Thermal correlation of the spin-½ anisotropic XY ferromagnet in a field on the pyrochlore lattice at T = 12

The infinite pyrochlore lattice has sites A, B, C and D in each cell (x,y,z). The bonds are A–B, A–B(−1,0,0), A–C, A–C(0,−1,0), A–D, A–D(0,0,−1), B–C, B–C(1,−1,0), B–D, B–D(1,0,−1), C–D, C–D(0,1,−1) and their translates, where a bare letter means cell 0. Each site has Pauli matrices X, Y, Z, and H is the sum of −2 XᵢXⱼ − YᵢYⱼ over bonds and −2 Zᵢ over sites. Bound ⟨X₁X₂⟩, where spin 1 is on A and spin 2 is on B, in any equilibrium state at temperature T = 12 that has all of H's symmetries.

Bounds are rounded outwards (lower ones down, upper ones up), unless marked "about". Gaps come from the printed numbers.

In equilibrium no local operator a can lower the free energy, which gives the energy–entropy balance ⟨a†[H,a]⟩/T ≥ ⟨a†a⟩ ln(⟨a†a⟩/⟨aa†⟩). The right side is convex, and so at least its tangent (1 + t)⟨a†a⟩ − c⟨aa†⟩ whenever c ≥ eᵗ.

Number the nearby sites 3 = B(−1,0,0), 4 = C, 5 = C(0,−1,0), 6 = D, 7 = D(0,0,−1), 8 = A(1,0,0), 9 = C(1,−1,0), 10 = D(1,0,−1). Then [H, X₁] = 2iZ₁Y₂ + 2iZ₁Y₃ + 2iZ₁Y₄ + 2iZ₁Y₅ + 2iZ₁Y₆ + 2iZ₁Y₇ − 4iY₁ and [H, Z₁] = 4iY₁X₂ − 2iX₁Y₂ + 4iY₁X₃ − 2iX₁Y₃ + 4iY₁X₄ − 2iX₁Y₄ + 4iY₁X₅ − 2iX₁Y₅ + 4iY₁X₆ − 2iX₁Y₆ + 4iY₁X₇ − 2iX₁Y₇, and so on. Symmetry, with complex conjugation, reduces the averages needed below to m₁ = ⟨X₁X₂⟩, m₂ = ⟨Z₁⟩, m₃ = ⟨Y₁Y₂⟩, m₄ = ⟨Z₁Z₂⟩, m₅ = ⟨Y₂Y₃⟩, m₆ = ⟨Y₂Y₅⟩, m₇ = ⟨X₂X₃⟩ and m₈ = ⟨X₂X₅⟩. Each inequality is scaled to whole numbers.

For a lower bound:
a = −iY₂ has ⟨a†a⟩ = 1, ⟨aa†⟩ = 1 and ⟨a†[H,a]⟩ = 24m₁ + 4m₂, and with t = 0, c = 1 gives 6m₁ + m₂ ≥ 0.
a = X₂ − iY₂ has ⟨a†a⟩ = 2 + 2m₂, ⟨aa†⟩ = 2 − 2m₂ and ⟨a†[H,a]⟩ = 8 + 24m₁ + 8m₂ + 12m₃, and with t = 1/2, c = 5/3 gives 3 + 6m₁ − 17m₂ + 3m₃ ≥ 0.
Added with weights 17, 1, these make 3 + 108m₁ + 3m₃ ≥ 0. As no m exceeds 1 in size, m₁ ≥ −1/18, about −0.056.

For an upper bound:
a = Z₂ + iX₁Y₂ − iY₁X₂ − Z₁ has ⟨a†a⟩ = 4 + 4m₁ + 4m₃ − 4m₄, ⟨aa†⟩ = 4 − 4m₁ − 4m₃ − 4m₄ and ⟨a†[H,a]⟩ = 24 + 136m₁ + 80m₃ − 24m₄ + 8m₅ + 16m₆ + 16m₇ + 32m₈, and with t = 2, c = 15/2 gives 30 − 46m₁ − 53m₃ − 30m₄ + m₅ + 2m₆ + 2m₇ + 4m₈ ≥ 0.
a = −iY₂ − X₁Z₂ − iY₁ − Z₁X₂ has ⟨a†a⟩ = 4 + 4m₁ + 4m₃ − 4m₄, ⟨aa†⟩ = 4 − 4m₁ + 4m₃ + 4m₄ and ⟨a†[H,a]⟩ = 16 + 128m₁ + 72m₃ − 16m₄ + 8m₅ + 16m₆ + 16m₇ + 32m₈, and with t = 2, c = 15/2 gives 29 − 47m₁ + 36m₃ + 61m₄ + m₅ + 2m₆ + 2m₇ + 4m₈ ≥ 0.
a = −iY₂ − X₁Z₂ + iY₁ + Z₁X₂ has ⟨a†a⟩ = 4 + 4m₁ − 4m₃ + 4m₄, ⟨aa†⟩ = 4 − 4m₁ − 4m₃ − 4m₄ and ⟨a†[H,a]⟩ = 16 + 128m₁ + 32m₂ + 8m₃ + 16m₄ − 8m₅ − 16m₆ + 16m₇ + 32m₈, and with t = 2, c = 15/2 gives 29 − 47m₁ + 4m₂ − 26m₃ − 61m₄ − m₅ − 2m₆ + 2m₇ + 4m₈ ≥ 0.
Added with weights 2, 8, 7, these make 495 − 797m₁ + 28m₂ + m₄ + 3m₅ + 6m₆ + 34m₇ + 68m₈ ≥ 0. As no m exceeds 1 in size, m₁ ≤ 635/797, about 0.797.

Imposing this for every a on k connected sites, at 12 equally spaced t up to ±1.1, with stationarity and positive density matrices on k + 1 sites, is a semidefinite program. Gaps are relative to the last interval's midpoint, 0.420.
k | shapes of k sites | unknown averages | m₁ ≥ | m₁ ≤ | gap | time
1 | 1 | 4 | −0.031 | 1.000 | 245% | 0.07 s
2 | 1 | 23 | 0.030 | 0.941 | 217% | 0.2 s
3 | 3 | 190 | 0.071 | 0.768 | 166% | 7 s
The short upper bound above beats the row k = 2, whose grid lacks its t = 2.

At k = 3, the range is [−0.334, 0.973] without the balance inequalities, [0.063, 0.970] with only the negative t, [0.063, 0.769] with only the positive t, and [0.068, 0.925] with four t up to ±0.9. Leaving out stationarity gives [0.069, 0.771]. At other temperatures, with the t spaced to suit, it is [0.036, 0.062] at T = 48, [0.059, 0.197] at T = 24, [0.066, 0.971] at T = 6 and [0.049, 0.973] at T = 3.